# Anderson's bound from overlapping clusters, with boundary terms: 4 electrons in 4 orbitals of diaminocarbene with its N1–C and C–N3 bonds stretched to 1.55 Å

Diaminocarbene (CH₄N₂, SMILES N[C]N, with its heavy atoms numbered from the left), with its N1–C and C–N3 bonds stretched from 1.33 to 1.55 Å. Bond lengths in Å: N3–H7 1.00. We keep 4 electrons in 4 atom-centred combinations of RHF/cc-pVDZ orbitals, and freeze the other 20. They are 1 = sp(N3→H7), 2 = s(H7), 3 = p(N3), 4 = p(C). Only the Coulomb integrals (pp|qq) and the larger exchange integrals (pq|pq) are kept, and the mean field of the others is included in h.

H = Σ h_pq E_pq + ½ Σ (pq|rs) (E_pq E_rs − δ_qr E_ps), where E_pq = a†_p↑ a_q↑ + a†_p↓ a_q↓. It is defined by these rounded integrals, in units of 10 millihartree, with h_pq = h_qp and (pq|rs) = (qp|rs) = (rs|pq). Any others are zero.
h11 = −252, h22 = −167, h33 = −212, h44 = −97, h12 = −44, h34 = −10
(11|11) = 96, (11|22) = 54, (11|33) = 68, (11|44) = 28, (22|22) = 78, (22|33) = 40, (22|44) = 21, (33|33) = 66, (33|44) = 30, (44|44) = 58
(13|13) = 7

Proved bounds are rounded outwards, and the gaps between them come from the printed numbers. Means, estimates and other approximate numbers below are rounded one at a time, so a list of them can miss its exact total in the last digit, and one that shows as zero may just be small. The bounds and gains that are used to compare choices come from unrounded coefficients, so a proof with rounded ones can differ from them. Choices that are combined are tuned again together, so their gains do not simply add.

The aim is to bound the lowest energy E of 4 electrons from below. If H is a sum of terms H_c on small clusters, and each has the lowest level e_c, then every H_c − e_c is a sum of squares, and E ≥ Σ e_c. Let z1 = E_11 − 1 be the excess of electrons in orbital 1, S1 its spin, T12 = E_12 + E_21 a hop and P12 = (E_12² + E_21²)/2 a pair hop, and so on.

## A trial state

For an upper bound use a Gutzwiller state ψ. Start from the determinant with these molecular orbitals, given as unnormalized combinations of orbitals 1 to 4:
two electrons in each of (4, 3, 0, 0) and (0, 0, 4, 1)
Expand it in occupations of the original orbitals, and multiply each term by g_p for every doubly occupied p, with g = (0.85, 0.85, 0.7, 0.7).
Summing exactly over its determinants gives ⟨z⟩ ≈ (0.24, −0.24, 0.79, −0.79) and E ≤ −597.56.

## Making H short-ranged

Choose a few clusters so that every hop and exchange integral lies in one, preferring those whose couplings are strong and share an orbital: A = {1, 2, 3} and B = {1, 3, 4}. We allow at most four clusters of three orbitals, and stop sooner if an extra one would add little in that respect.
In terms of the z, H has the constant −490.5, the linear terms −57.5 z1 − 13 z2 − 44.5 z3 + 11 z4, and the repulsion ½ Σ J_pq z_p z_q, with J_pq = (pp|qq) − ½ (pq|pq) for p ≠ q and J_pp = (pp|pp). An exchange integral also contributes (pq|pq)(P_pq − 2 S_p·S_q). The repulsion reaches beyond the clusters, so split it into a part that fits inside them and a long-ranged part W(z) that is a sum of squares when the charges add up to zero. The more is kept inside, the less is lost with W. Tuned numerically for clusters that share each term equally, and rounded, the part inside is
1.9 z1² + 15.3 z2² + 3.4 z3² + 26.9 z4² − 15.7 z1 z2 − 6.5 z1 z3 − 15.2 z1 z4 − 8.8 z2 z3 − 1.6 z3 z4
Exact elimination shows that the rest, W, is nonnegative for charges that add up to zero. So W(z − m) ≥ 0 for m = (0.2, −0.2, 0.8, −0.8), which is near ⟨z⟩ and has the same sum as z. Dropping that square leaves W(z) − W(z − m), which has at most a constant and terms that are linear in z. Since Σ z = 0, we can also take a tuned chemical potential μ = −11.7 from every linear term and put it in the constant, which matters because the number of electrons in a cluster is not fixed. Then
H ≥ −490.568 − 19.06 z1 + 25.4 z2 − 6.28 z3 + 49.06 z4 + 1.9 z1² + 15.3 z2² + 3.4 z3² + 26.9 z4² − 15.7 z1 z2 − 6.5 z1 z3 − 15.2 z1 z4 − 8.8 z2 z3 − 1.6 z3 z4 − 44 T12 − 14 S1·S3 + 7 P13 − 10 T34

## Equal shares

Divide each term about equally among the clusters that contain it:
HA = −9.5 z1 + 25.4 z2 − 3.1 z3 + 0.9 z1² + 15.3 z2² + 1.7 z3² − 15.7 z1 z2 − 44 T12 − 3.3 z1 z3 − 7 S1·S3 + 3.5 P13 − 8.8 z2 z3
HB = −9.56 z1 − 3.18 z3 + 49.06 z4 + z1² + 1.7 z3² + 26.9 z4² − 3.2 z1 z3 − 7 S1·S3 + 3.5 P13 − 15.2 z1 z4 − 1.6 z3 z4 − 10 T34

| cluster | lowest level, rounded down, with its three best numbers of electrons |
| --- | --- |
| A | −75.05 with 2 (singlet); −78.26 with 3 (doublet); −78.25 with 4 (singlet) |
| B | −29.3 with 2 (singlet); −29.37 with 3 (doublet); −29.36 with 4 (singlet) |

So E ≥ −490.568 − 78.26 − 29.37 = −598.198.

## Where the clusters disagree

The bound can be low because we dropped a square, or because the separate ground states of the clusters fail to fit together into one state of all the electrons. To fit, they must at least agree about the orbitals that they share. We compare seven types of operator on those orbitals: charges, squared charges, products of charges, hops, spin couplings, pair hops and hops times charges, by which we mean (z_p + z_q) T_pq. Here are the means in those ground states, for up to three operators of each type, on which they differ most.

| operator | in each cluster | in ψ |
| --- | --- | --- |
| z1 | 0.27 in A, 0.00 in B | 0.24 |
| z3 | 0.00 in A, 0.78 in B | 0.79 |
| z1² | 0.46 in A, 0.00 in B | 0.46 |
| z3² | 0.00 in A, 0.79 in B | 0.80 |

Adding x times an operator to one cluster and taking it from another leaves the sum unchanged. To first order it raises the bound by x times the difference of the means, so it should be added where its mean is larger. But that holds only until another level of a cluster becomes its lowest, which can be almost at once, as tuning μ tends to leave two levels nearly tied. So the means are only a guide. Even operators that aren't in H can be moved.

Here is the bound when some types of operator may be moved in the best way, with μ and the split of the repulsion tuned again each time (computed, not proved). With exactly equal shares it is about −598.11, and all the types together would give about −597.87. To find which of them matter, add them one at a time, best first. Stop at four, or once all the rest would gain less than 1 millihartree or 8% of the remaining gap to the upper bound. Besides rounding, two things can make a proof fall short of these bounds: its tuning favours small coefficients, and leaves W a safety margin.

Alone: charges, −597.88; squared charges, −598.01; products of charges, −598.03; hops, −598.11; spin couplings, −598.11; pair hops, −598.10; hops times charges, −598.11. Take the charges.

## A second bound

Tuned again for that choice, and rounded, the part inside is
0.4 z1² + 4.2 z2² + 1.2 z3² + 30.7 z4² − 28.3 z1 z2 − 2.8 z1 z3 − 5.8 z1 z4 − 14.5 z2 z3
Exact elimination shows that the new W is also nonnegative for charges that add up to zero. With the same m, and μ = −1,
H ≥ −490.568 − 27.12 z1 + 17.34 z2 − 14.06 z3 + 41.28 z4 + 0.4 z1² + 4.2 z2² + 1.2 z3² + 30.7 z4² − 28.3 z1 z2 − 2.8 z1 z3 − 5.8 z1 z4 − 14.5 z2 z3 − 44 T12 − 14 S1·S3 + 7 P13 − 10 T34

Letting the charges move, and rounding, gives
HA = −23.6 z1 + 17.34 z2 − 4.1 z3 + 0.2 z1² + 4.2 z2² + 0.6 z3² − 28.3 z1 z2 − 44 T12 − 1.4 z1 z3 − 7 S1·S3 + 3.5 P13 − 14.5 z2 z3
HB = −3.52 z1 − 9.96 z3 + 41.28 z4 + 0.2 z1² + 0.6 z3² + 30.7 z4² − 1.4 z1 z3 − 7 S1·S3 + 3.5 P13 − 5.8 z1 z4 − 10 T34

| cluster | lowest level, rounded down, with its three best numbers of electrons |
| --- | --- |
| A | −79.6 with 2 (singlet); −79.62 with 3 (doublet); −79.66 with 4 (singlet) |
| B | −27.73 with 2 (singlet); −27.75 with 3 (doublet); −27.76 with 4 (singlet) |

So E ≥ −490.568 − 79.66 − 27.76 = −597.988.

The lower bound is at most 0.43 below the upper bound. Evaluating each nonnegative part in ψ shows where that slack lies.

| part | slack |
| --- | --- |
| the dropped square W(z − m) | 0.06 |
| cluster A, above its lowest level | 0.16 |
| cluster B, above its lowest level | 0.20 |
| rounding of the total and of the rows above | 0.01 |

## Result

So, rounding outwards, −597.99 ≤ E ≤ −597.56 is proved for this Hamiltonian. The window is 0.43 wide (about 4.3 millihartree). Diagonalizing in floating point gives E ≈ −597.87, which isn't part of the proof.

# The same method for 6 electrons in 5 orbitals of the molecule C=C=NC=O

The molecule C₃H₃NO (SMILES C=C=NC=O, with its heavy atoms numbered from the left). Bond lengths in Å: C1–C2 1.29; C1–H7 1.07. We keep 6 electrons in 5 atom-centred combinations of RHF/6-31G* orbitals, and freeze the other 30. They are 1 = sp(C1→H7), 2 = s(H7), 3 = sp(N), 4 = p(C1), 5 = p(C2). Only the Coulomb integrals (pp|qq) and the larger exchange integrals (pq|pq) are kept, and the mean field of the others is included in h.

H = Σ h_pq E_pq + ½ Σ (pq|rs) (E_pq E_rs − δ_qr E_ps), where E_pq = a†_p↑ a_q↑ + a†_p↓ a_q↓. It is defined by these rounded integrals, in units of 10 millihartree, with h_pq = h_qp and (pq|rs) = (qp|rs) = (rs|pq). Any others are zero.
h11 = −239, h22 = −183, h33 = −203, h44 = −215, h55 = −203, h12 = −42, h34 = 5, h35 = −18, h45 = −17
(11|11) = 80, (11|22) = 50, (11|33) = 19, (11|44) = 60, (11|55) = 33, (22|22) = 82, (22|33) = 16, (22|44) = 37, (22|55) = 24, (33|33) = 70, (33|44) = 20, (33|55) = 34, (44|44) = 59, (44|55) = 35, (55|55) = 65
(14|14) = 6

The aim is to bound the lowest energy E of 6 electrons from below.

## A trial state

For an upper bound use a Gutzwiller state ψ. Start from the determinant with these molecular orbitals, given as unnormalized combinations of orbitals 1 to 5:
two electrons in each of (50, 41, 0, 0, 0), (0, 0, 25, −4, 6) and (0, 0, 0, 25, 16)
Expand it in occupations of the original orbitals, and multiply each term by g_p for every doubly occupied p, with g = (0.85, 0.85, 0.7, 0.55, 0.9).
Summing exactly over its determinants gives ⟨z⟩ ≈ (0.17, −0.17, 0.80, 0.20, 0.00) and E ≤ −867.89.

## Making H short-ranged

Choose a few clusters so that every hop and exchange integral lies in one, preferring those whose couplings are strong and share an orbital: A = {1, 2, 4}, B = {1, 4, 5} and C = {3, 4, 5}. We allow at most four clusters of three orbitals, and stop sooner if an extra one would add little in that respect.
In terms of the z, H has the constant −718, the linear terms −40 z1 − 15 z2 − 79 z3 − 36.5 z4 − 44.5 z5, and the repulsion ½ Σ J_pq z_p z_q, with J_pq = (pp|qq) − ½ (pq|pq) for p ≠ q and J_pp = (pp|pp). An exchange integral also contributes (pq|pq)(P_pq − 2 S_p·S_q). The repulsion reaches beyond the clusters, so split it into a part that fits inside them and a long-ranged part W(z) that is a sum of squares when the charges add up to zero. Tuned numerically for clusters that share each term equally, and rounded, the part inside is
4.3 z1² + 7.8 z2² + 34.4 z3² + 17.9 z4² + 8.9 z5² − 18.8 z1 z2 + 26.3 z1 z4 + 5.8 z1 z5 + 9.3 z2 z4 + 8 z3 z4 + 12.2 z3 z5 + 2.4 z4 z5
Exact elimination shows that the rest, W, is nonnegative for charges that add up to zero. So W(z − m) ≥ 0 for m = (0.2, −0.2, 0.8, 0.2, 0), which is near ⟨z⟩ and has the same sum as z. Dropping that square leaves W(z) − W(z − m), which has at most a constant and terms that are linear in z. Since Σ z = 1, we can also take a tuned chemical potential μ = −16.1 from every linear term and put it in the constant, which matters because the number of electrons in a cluster is not fixed. Then
H ≥ −737.472 − 2.04 z1 + 19.92 z2 − 58.94 z3 − 5.56 z4 − 3.8 z5 + 4.3 z1² + 7.8 z2² + 34.4 z3² + 17.9 z4² + 8.9 z5² − 18.8 z1 z2 + 26.3 z1 z4 + 5.8 z1 z5 + 9.3 z2 z4 + 8 z3 z4 + 12.2 z3 z5 + 2.4 z4 z5 − 42 T12 − 12 S1·S4 + 6 P14 + 5 T34 − 18 T35 − 17 T45

## Equal shares

Divide each term about equally among the clusters that contain it:
HA = −z1 + 19.92 z2 − 1.9 z4 + 2.1 z1² + 7.8 z2² + 6 z4² − 18.8 z1 z2 − 42 T12 + 13.2 z1 z4 − 6 S1·S4 + 3 P14 + 9.3 z2 z4
HB = −1.04 z1 − 1.9 z4 − 1.9 z5 + 2.2 z1² + 6 z4² + 4.5 z5² + 13.1 z1 z4 − 6 S1·S4 + 3 P14 + 5.8 z1 z5 + 1.2 z4 z5 − 8.5 T45
HC = −58.94 z3 − 1.76 z4 − 1.9 z5 + 34.4 z3² + 5.9 z4² + 4.4 z5² + 8 z3 z4 + 5 T34 + 12.2 z3 z5 − 18 T35 + 1.2 z4 z5 − 8.5 T45

| cluster | lowest level, rounded down, with its three best numbers of electrons |
| --- | --- |
| A | −65.68 with 2 (singlet); −72.74 with 3 (doublet); −68 with 4 (singlet) |
| B | −10.97 with 2 (singlet); −13.25 with 3 (doublet); −13.27 with 4 (singlet) |
| C | −43.63 with 2 (singlet); −51.33 with 3 (doublet); −51.75 with 4 (singlet) |

So E ≥ −737.472 − 72.74 − 13.27 − 51.75 = −875.232.

## Where the clusters disagree

The bound can be low because we dropped a square, or because the separate ground states of the clusters fail to fit together into one state of all the electrons. Here are the means in those ground states, for up to three operators of each type, on which they differ most.

| operator | in each cluster | in ψ |
| --- | --- | --- |
| z1 | 0.17 in A, 0.80 in B | 0.17 |
| z4 | 0.00 in A, −0.16 in B, 0.40 in C | 0.20 |
| z5 | 0.35 in B, −0.13 in C | 0.00 |
| z1² | 0.44 in A, 1.00 in B | 0.44 |
| z4² | 0.00 in A, 0.50 in B, 0.51 in C | 0.38 |
| z5² | 0.50 in B, 0.46 in C | 0.39 |
| z1 z4 | 0.00 in A, −0.35 in B | 0.03 |
| P14 | 0.00 in A, −0.36 in B | 0.00 |
| z4 z5 | −0.31 in B, −0.34 in C | −0.28 |
| T45 | 1.69 in B, 1.63 in C | 1.69 |
| S4·S5 | −0.37 in B, −0.29 in C | −0.39 |
| P45 | 0.31 in B, 0.26 in C | 0.26 |
| (z4 + z5) T45 | 0.00 in B, 0.24 in C | 0.19 |

Here is the bound when some types of operator may be moved in the best way, with μ and the split of the repulsion tuned again each time (computed, not proved). With exactly equal shares it is about −875.18, and all the types together would give about −869.20.

Alone: charges, −870.13; squared charges, −872.42; products of charges, −873.36; hops, −874.99; spin couplings, −874.77; pair hops, −874.52; hops times charges, −873.83. Take the charges.

Adding next: squared charges, −869.40; products of charges, −869.62; hops, −870.08; spin couplings, −870.02; pair hops, −870.01; hops times charges, −870.05. Take the squared charges.

Adding next: products of charges, −869.40; hops, −869.35; spin couplings, −869.29; pair hops, −869.33; hops times charges, −869.40. Take the spin couplings.

## A second bound

Tuned again for that choice, and rounded, the part inside is
5 z1² + 9.2 z2² + 39.7 z3² + 2.1 z4² + 29.4 z5² − 16.7 z1 z2 + 5.4 z1 z4 + 6 z1 z5 − 11.6 z2 z4 − 2.6 z3 z4 + 35.7 z3 z5 + 4.6 z4 z5
Exact elimination shows that the new W is also nonnegative for charges that add up to zero. With the same m, and μ = 0.3,
H ≥ −720.008 − 14.12 z1 + 7.84 z2 − 81.7 z3 − 7.16 z4 − 39.48 z5 + 5 z1² + 9.2 z2² + 39.7 z3² + 2.1 z4² + 29.4 z5² − 16.7 z1 z2 + 5.4 z1 z4 + 6 z1 z5 − 11.6 z2 z4 − 2.6 z3 z4 + 35.7 z3 z5 + 4.6 z4 z5 − 42 T12 − 12 S1·S4 + 6 P14 + 5 T34 − 18 T35 − 17 T45

Letting the charges, squared charges and spin couplings move, and rounding, gives
HA = −12.2 z1 + 7.84 z2 − 2.4 z4 + 2.5 z1² + 9.2 z2² + 0.7 z4² − 16.7 z1 z2 − 42 T12 + 2.7 z1 z4 − 10.9 S1·S4 + 3 P14 − 11.6 z2 z4
HB = −1.92 z1 − 11.3 z4 − 7.7 z5 + 2.5 z1² + 9.5 z4² + 7.4 z5² + 2.7 z1 z4 − 1.1 S1·S4 + 3 P14 + 6 z1 z5 + 2.3 z4 z5 − 8.5 T45 − 3.3 S4·S5
HC = −81.7 z3 + 6.54 z4 − 31.78 z5 + 39.7 z3² − 8.1 z4² + 22 z5² − 2.6 z3 z4 + 5 T34 + 35.7 z3 z5 − 18 T35 + 2.3 z4 z5 − 8.5 T45 + 3.3 S4·S5

| cluster | lowest level, rounded down, with its three best numbers of electrons |
| --- | --- |
| A | −72.84 with 2 (singlet); −72.84 with 3 (doublet); −72.86 with 4 (singlet) |
| B | −5.14 with 2 (singlet); −9.71 with 3 (doublet); −9.75 with 4 (singlet) |
| C | −66.82 with 3 (doublet); −66.84 with 4 (singlet); −55.86 with 5 (doublet) |

So E ≥ −720.008 − 72.86 − 9.75 − 66.84 = −869.458.

The lower bound is at most 1.57 below the upper bound.

| part | slack |
| --- | --- |
| the dropped square W(z − m) | 0.09 |
| cluster A, above its lowest level | 0.45 |
| cluster B, above its lowest level | 1.02 |
| cluster C, above its lowest level | 0.01 |

## Result

So, rounding outwards, −869.46 ≤ E ≤ −867.89 is proved for this Hamiltonian. The window is 1.57 wide (about 16 millihartree). Diagonalizing in floating point gives E ≈ −868.19, which isn't part of the proof.